Frustration among eleven commuting Pauli strings on six qubits

Each site has a spin ½ with Pauli matrices X, Y, Z, and a string is a product of these. Using the relations among its commuting terms, find the lowest eigenvalue E₀ of
  (a) H = −Z₁Z₂ − 2Z₃X₄ + 3X₅X₆ − Y₁Y₂Z₃ − 3X₁X₂X₄ − 3Z₃Y₅Y₆ − 2Z₃Z₅Z₆ + 3X₄Z₅Z₆ + Y₁Y₂Z₅Z₆ + Z₁Z₂X₅X₆ + 3Z₁Y₃Y₄X₆
  (b) H = X₁X₂ − 2Z₃X₄ − 2X₅Y₆ + Y₁Y₂Z₃ − 2Z₁Z₂X₄ − 2Y₁Y₂X₄ − Z₃Y₅X₆ − X₄Z₅Z₆ + 2X₄Y₅X₆ − X₁Y₃Z₄X₅ − Z₃X₄X₅Y₆
  (c) H = −X₁X₂ + Z₃Z₄ − X₅X₆ − Z₁Z₂Z₄ + Y₁Y₂Z₄ − Z₃Z₅Z₆ − Z₃Y₅Y₆ − X₁X₂Z₃Z₄ − Z₁Z₂Y₅Y₆ − X₁X₂X₅X₆ − X₂X₃X₄X₆
  (d) H = −Z₁X₂ − 2Z₃X₄ + 2Z₅Z₆ − Y₁Y₂Z₃ + X₁Z₂Z₃ − Z₃X₅X₆ − Z₃Y₅Y₆ − 2X₄X₅X₆ − Y₁Y₂Y₅Y₆ − Z₁Y₃Y₄Z₅ − Z₃X₄Z₅Z₆

(a) Give each string the sign that H favours: g₁ = Z₁Z₂, g₂ = Z₃X₄, g₃ = −X₅X₆, g₄ = Y₁Y₂Z₃, g₅ = X₁X₂X₄, g₆ = Z₃Y₅Y₆, g₇ = Z₃Z₅Z₆, g₈ = −X₄Z₅Z₆, g₉ = −Y₁Y₂Z₅Z₆, g₁₀ = −Z₁Z₂X₅X₆, g₁₁ = −Z₁Y₃Y₄X₆. With the projectors uₖ = (1 − gₖ)/2,
  H = −23 + 2u₁ + 4u₂ + 6u₃ + 2u₄ + 6u₅ + 6u₆ + 4u₇ + 6u₈ + 2u₉ + 2u₁₀ + 6u₁₁.

Where a product is −1, at least one factor is −1. Among the frustrated products are
  g₂g₇g₈ = (X₄Z₅Z₆)(−X₄Z₅Z₆) = −1, so u₂ + u₇ + u₈ ≥ 1
  g₄g₇g₉ = (Y₁Y₂Z₅Z₆)(−Y₁Y₂Z₅Z₆) = −1, so u₄ + u₇ + u₉ ≥ 1
  g₂g₃g₆g₈ = (−Z₃X₄X₅X₆)(Z₃Y₅Y₆)(−X₄Z₅Z₆) = (X₄Z₅Z₆)(−X₄Z₅Z₆) = −1, so u₂ + u₃ + u₆ + u₈ ≥ 1
With weights 2, 2 and 2 they add up to 4u₂ + 2u₃ + 2u₄ + 2u₆ + 4u₇ + 4u₈ + 2u₉ ≥ 6. No coefficient exceeds H's, so E₀ ≥ −23 + 6 = −17.

The strings g₁, g₂, g₃, g₄, g₆ and g₁₁ are independent, so some state has g₁ = g₃ = g₄ = g₆ = g₁₁ = 1, g₂ = −1. In it
  g₅ = −g₁g₂g₄ = 1
  g₇ = g₃g₆ = 1
  g₈ = −g₂g₃g₆ = 1
  g₉ = −g₃g₄g₆ = −1
  g₁₀ = g₁g₃ = 1
It pays for g₂ and g₉, and has energy −23 + 4 + 2 = −17. The bounds meet, so E₀ = −17.

(b) Let g₁ = −X₁X₂, g₂ = Z₃X₄, g₃ = X₅Y₆, g₄ = −Y₁Y₂Z₃, g₅ = Z₁Z₂X₄, g₆ = Y₁Y₂X₄, g₇ = Z₃Y₅X₆, g₈ = X₄Z₅Z₆, g₉ = −X₄Y₅X₆, g₁₀ = X₁Y₃Z₄X₅, g₁₁ = Z₃X₄X₅Y₆. Then
  H = −16 + 2u₁ + 4u₂ + 4u₃ + 2u₄ + 4u₅ + 4u₆ + 2u₇ + 2u₈ + 4u₉ + 2u₁₀ + 2u₁₁.

Among the frustrated products are
  g₂g₄g₆ = (−Y₁Y₂X₄)(Y₁Y₂X₄) = −1, so u₂ + u₄ + u₆ ≥ 1
  g₂g₇g₉ = (X₄Y₅X₆)(−X₄Y₅X₆) = −1, so u₂ + u₇ + u₉ ≥ 1
  g₃g₈g₉ = (X₄Y₅X₆)(−X₄Y₅X₆) = −1, so u₃ + u₈ + u₉ ≥ 1
With weights 2, 2 and 2 they add up to 4u₂ + 2u₃ + 2u₄ + 2u₆ + 2u₇ + 2u₈ + 4u₉ ≥ 6, so E₀ ≥ −16 + 6 = −10.

The strings g₁, g₂, g₃, g₄, g₇ and g₁₀ are independent, so some state has g₁ = g₂ = g₃ = g₇ = g₁₀ = 1, g₄ = −1. In it
  g₅ = −g₁g₂g₄ = 1
  g₆ = −g₂g₄ = 1
  g₈ = g₂g₃g₇ = 1
  g₉ = −g₂g₇ = −1
  g₁₁ = g₂g₃ = 1
It pays for g₄ and g₉, and has energy −16 + 2 + 4 = −10. The bounds meet, so E₀ = −10.

(c) Let g₁ = X₁X₂, g₂ = −Z₃Z₄, g₃ = X₅X₆, g₄ = Z₁Z₂Z₄, g₅ = −Y₁Y₂Z₄, g₆ = Z₃Z₅Z₆, g₇ = Z₃Y₅Y₆, g₈ = X₁X₂Z₃Z₄, g₉ = Z₁Z₂Y₅Y₆, g₁₀ = X₁X₂X₅X₆, g₁₁ = X₂X₃X₄X₆. Then
  H = −11 + 2u₁ + 2u₂ + 2u₃ + 2u₄ + 2u₅ + 2u₆ + 2u₇ + 2u₈ + 2u₉ + 2u₁₀ + 2u₁₁.

Among the frustrated products are
  g₁g₂g₈ = (−X₁X₂Z₃Z₄)(X₁X₂Z₃Z₄) = −1, so u₁ + u₂ + u₈ ≥ 1
  g₃g₆g₇ = (−Z₃Y₅Y₆)(Z₃Y₅Y₆) = −1, so u₃ + u₆ + u₇ ≥ 1
With weights 2 and 2 they add up to 2u₁ + 2u₂ + 2u₃ + 2u₆ + 2u₇ + 2u₈ ≥ 4, so E₀ ≥ −11 + 4 = −7.

The strings g₁, g₂, g₃, g₄, g₆ and g₁₁ are independent, so some state has g₁ = g₂ = g₃ = g₄ = g₆ = g₁₁ = 1. In it
  g₅ = g₁g₄ = 1
  g₇ = −g₃g₆ = −1
  g₈ = −g₁g₂ = −1
  g₉ = g₂g₃g₄g₆ = 1
  g₁₀ = g₁g₃ = 1
It pays for g₇ and g₈, and has energy −11 + 2 + 2 = −7. The bounds meet, so E₀ = −7.

(d) Let g₁ = Z₁X₂, g₂ = Z₃X₄, g₃ = −Z₅Z₆, g₄ = Y₁Y₂Z₃, g₅ = −X₁Z₂Z₃, g₆ = Z₃X₅X₆, g₇ = Z₃Y₅Y₆, g₈ = X₄X₅X₆, g₉ = Y₁Y₂Y₅Y₆, g₁₀ = Z₁Y₃Y₄Z₅, g₁₁ = Z₃X₄Z₅Z₆. Then
  H = −14 + 2u₁ + 4u₂ + 4u₃ + 2u₄ + 2u₅ + 2u₆ + 2u₇ + 4u₈ + 2u₉ + 2u₁₀ + 2u₁₁.

Among the frustrated products are
  g₁g₄g₅ = (X₁Z₂Z₃)(−X₁Z₂Z₃) = −1, so u₁ + u₄ + u₅ ≥ 1
  g₂g₃g₁₁ = (−Z₃X₄Z₅Z₆)(Z₃X₄Z₅Z₆) = −1, so u₂ + u₃ + u₁₁ ≥ 1
With weights 2 and 2 they add up to 2u₁ + 2u₂ + 2u₃ + 2u₄ + 2u₅ + 2u₁₁ ≥ 4, so E₀ ≥ −14 + 4 = −10.

The strings g₁, g₂, g₃, g₄, g₆ and g₁₀ are independent, so some state has g₁ = g₂ = g₃ = g₄ = g₆ = g₁₀ = 1. In it
  g₅ = −g₁g₄ = −1
  g₇ = g₃g₆ = 1
  g₈ = g₂g₆ = 1
  g₉ = g₃g₄g₆ = 1
  g₁₁ = −g₂g₃ = −1
It pays for g₅ and g₁₁, and has energy −14 + 2 + 2 = −10. The bounds meet, so E₀ = −10.